Weighted clusters for the spin-1/2 XY model on the J₁–J₂ honeycomb lattice, J = (−1, −0.6), Δ = 0

Spins 1/2 sit on the infinite J₁–J₂ honeycomb lattice. Its 2D cell has two sites (A1, A2), and A2(−1,0) is A2 shifted by (−1,0) cells. Each cell's nine bonds form two symmetry classes:
class 1, J₁ = −1: A1–A2, A1–A2(−1,0), A1–A2(0,−1) (first neighbours, making a connected net)
class 2, J₂ = −0.6: A1–A1(1,0), A1–A1(0,1), A1–A1(1,−1), A2–A2(1,0), A2–A2(0,1), A2–A2(1,−1) (second neighbours, making separate nets)
H = Σ J (SˣᵢSˣⱼ + SʸᵢSʸⱼ + Δ SᶻᵢSᶻⱼ) counts each bond once, with Δ = 0 and ħ = 1. Bound the ground-state energy per site, e.

Bounds are rounded outwards (lower ones down, upper ones up). Gaps and percentages come from the printed numbers.

Let t₁, t₂ be the means of ⟨SˣSˣ + SʸSʸ⟩ over each class and z₁, z₂ those of ⟨SᶻSᶻ⟩ over each class. Then e = −1.5 t₁ − 1.8 t₂. One bond splits by its total Sᶻ, with levels −0.5, 0.5, 0 in class 1; −0.3, 0.3, 0 in class 2. Term by term, e ≥ −(3/2) × 0.5 − 3 × 0.3 = −1.6500.

Any state bounds e from above. These repeat a unit along the given cell vectors, perhaps with commuting or disjoint gates on top, so that interval arithmetic can evaluate them on the infinite lattice.
optimized unit | repeated by | e ≤
two unentangled spins | (1,0) (0,1) | −0.825 + 10⁻⁶
two spins with 9 commuting gates exp(−iθSᶻSᶻ), one a bond, in local axes | (1,0) (0,1) | −0.8606
one 16-site cluster | (3,−2) (1,2) | −0.8504
one 14-site cluster joined by two 4-site and one 3-site gate | (2,−3) (1,2) | −0.8582

For Anderson's cluster bound, spread one cell's total couplings, −3 for t₁, −3.6 for t₂, 0 for z₁ and 0 for z₂, over the matching terms in a cluster, to make an operator W. Averaged over its symmetry copies, ⟨W⟩ = 2e in the ground state, so e ≥ λ/2 for its lowest eigenvalue λ. The weights can be tuned, and other terms added with weights that cancel over equivalent places, since neither changes that average. These are six of 50 clusters tried with tuned weights, each the best trade-off of bound and simplicity in its size range, except II, picked as a weaker contrast:
I, a triangle with two of its 14 neighbours: A1, A2, A1(1,0), A1(0,1), A1(1,−1)
II, a class-2 triangle with three of its 15 neighbours: A1, A1(1,0), A1(1,−1), A2, A2(0,−1), A2(1,−1)
III, A1 with six of its nine neighbours: A1, A2(−1,0), A2(0,−1), A1(−1,0), A1(0,−1), A1(1,−1), A1(−1,1)
IV, A1 with seven of its nine neighbours and one further site: A1, A2, A2(−1,0), A2(0,−1), A1(−1,0), A1(0,−1), A2(−1,−1), A1(1,−1), A1(−1,1)
V, a class-2 triangle with nine of its 15 neighbours: A1, A1(1,0), A1(1,−1), A2, A2(0,−1), A2(1,−1), A1(0,1), A1(0,−1), A1(2,−1), A2(1,0), A2(−1,0), A2(1,−2)
VI, a class-1 bond with its twelve neighbours: A1, A2, A1(1,0), A1(0,1), A2(−1,0), A2(0,−1), A1(1,−1), A1(−1,1), A2(1,−1), A2(−1,1), A1(−1,0), A1(0,−1), A2(1,0), A2(0,1)

The table has certified lower bounds on e, with the number of free weights in brackets. The gap is from a row's best bound to the best trial state's energy, relative to that energy's magnitude, 0.8606.
cluster | sites | bonds by class | equal weights | tuned weights | added pair terms | added four-site terms | gap | seconds
I | 5 | 3+5 | −1.0074 | −0.9957 (6) | none free | −0.9956 (9) | 16% | 0.1
II | 6 | 6+6 | −1.0035 | none free | none free | none free | 17% | 0.1
III | 7 | 6+8 | −0.9650 | −0.9513 (12) | none free | −0.9512 (39) | 11% | 0.3
IV | 9 | 9+12 | −0.9356 | −0.9255 (20) | −0.9213 (30) | not run | 7.1% | 1
V | 12 | 12+18 | −0.9209 | −0.9126 (4) | −0.9074 (6) | −0.9071 (40) | 5.4% | 5
VI | 14 | 15+24 | −0.9172 | −0.8984 (20) | −0.8983 (38) | not run | 4.4% | 10
On VI, tuned weights close 33% of the gap from −0.9172 and added pair terms 0.18%. The 5 sites of I beat the 6 of II by 0.0079.

Number the sites of V from 1 to 12. Each row's terms share its weight evenly.
for | terms | equal weight | mean in a ground state of that W | tuned weight
t₁ | 1–4, 1–5, 2–4, 2–6, 3–5, 3–6 | −1.5 | 0.272 | −1.5
t₁ | 1–11, 2–10, 3–12, 4–7, 5–8, 6–9 | −1.5 | 0.295 | −1.5
t₂ | 1–2, 1–3, 2–3, 4–5, 4–6, 5–6 | −1.2 | 0.260 | −3.7
t₂ | 1–7, 1–8, 2–7, 2–9, 3–8, 3–9, 4–10, 4–11, 5–11, 5–12, 6–10, 6–12 | −2.4 | 0.282 | 0.1
z₁ | 1–4, 1–5, 2–4, 2–6, 3–5, 3–6 | 0 | −0.027 | 0.3
z₁ | 1–11, 2–10, 3–12, 4–7, 5–8, 6–9 | 0 | −0.047 | −0.3
z₂ | 1–2, 1–3, 2–3, 4–5, 4–6, 5–6 | 0 | −0.021 | −2.1
z₂ | 1–7, 1–8, 2–7, 2–9, 3–8, 3–9, 4–10, 4–11, 5–11, 5–12, 6–10, 6–12 | 0 | −0.037 | 2.1
Equal weights let t₂ be 0.260 on 1–2 but 0.282 on the equivalent 1–7. Tuning gives these two terms the weights −0.62 and 0.0083, and both means become 0.276 in a mixture of the tuned W's lowest states. For total Sᶻ = 0, 1, 2, 3, 4, W's lowest levels are −1.8252, −1.8071, −1.7441, −1.5906, −1.2692, and no other sector goes below the least of them. With these rounded weights, interval Cholesky factorization proves W ≥ −1.8253, so e ≥ −0.9127. The table's −0.9126 comes from a separate certificate, with the weights tuned to seven decimals.

That optimum still tells apart operators that the lattice makes equivalent. Added terms equalize the set below, the best of up to four tried, using one of the two further free weights.
added terms | mean beforehand | weight
Sᶻ₁Sᶻ₆, Sᶻ₂Sᶻ₅, Sᶻ₃Sᶻ₄ | −0.013 | 1.269
Sᶻ₇Sᶻ₁₀, Sᶻ₇Sᶻ₁₁, Sᶻ₈Sᶻ₁₁, Sᶻ₈Sᶻ₁₂, Sᶻ₉Sᶻ₁₀, Sᶻ₉Sᶻ₁₂ | −0.033 | −1.269
The eight earlier weights are now 2.066, −5.066, 0.449, −4.049, 4.475, −4.475, 3.003, −3.003. With this rounding, W ≥ −1.8152, so e ≥ −0.9076, a gain of 0.0051. The table's −0.9074 comes from a separate certificate, with all six free weights tuned to seven decimals.

The best lower bound is the table's entry for VI with added pair terms, whose certificate isn't printed. So −0.8983 ≤ e ≤ −0.8606, which is 0.0356 to 0.0733 below the unentangled state's −0.825. Quantum Monte Carlo on 968 sites at temperature 1/40 gives an uncertified −0.8671 ± 0.0002, 83% of the way from the lower bound to the upper.
uncertified mean | optimum of cluster VI | best trial state | difference × coefficient in e
t₁ | 0.2778 | 0.2686 | 0.0138
t₂ | 0.2675 | 0.2542 | 0.0239
z₁ | −0.0305 | −0.0240 | 0.0000
z₂ | −0.0207 | −0.0136 | 0.0000
The last column adds up to 0.0377, which is cluster VI's gap.

Retuning cluster V, without added terms, at other values of Δ gives these bounds, beside its uncertified means:
Δ | e ≥ | t₁ | t₂ | z₁ | z₂
−0.6 | −0.9760 | 0.28 | 0.28 | −0.03 | −0.03
−0.4 | −0.9541 | 0.28 | 0.28 | −0.03 | −0.03
−0.2 | −0.9329 | 0.28 | 0.28 | −0.03 | −0.03
0.2 | −0.8932 | 0.28 | 0.28 | −0.03 | −0.03
0.4 | −0.8747 | 0.28 | 0.28 | −0.03 | −0.03
0.8 | −0.8406 | 0.27 | 0.27 | −0.02 | −0.02
Used as a trial state at another Δ, the original ground state has energy e + (−1.5 z₁ − 1.8 z₂)(Δ), which can't be below that row's bound. Since e ≤ −0.8606, Δ = 0.8 gives 1.5 z₁ + 1.8 z₂ ≤ (−0.8406 + 0.8606)/(−0.8) ≤ −0.025 and Δ = −0.6 gives 1.5 z₁ + 1.8 z₂ ≥ (−0.9760 + 0.8606)/0.6 ≥ −0.193.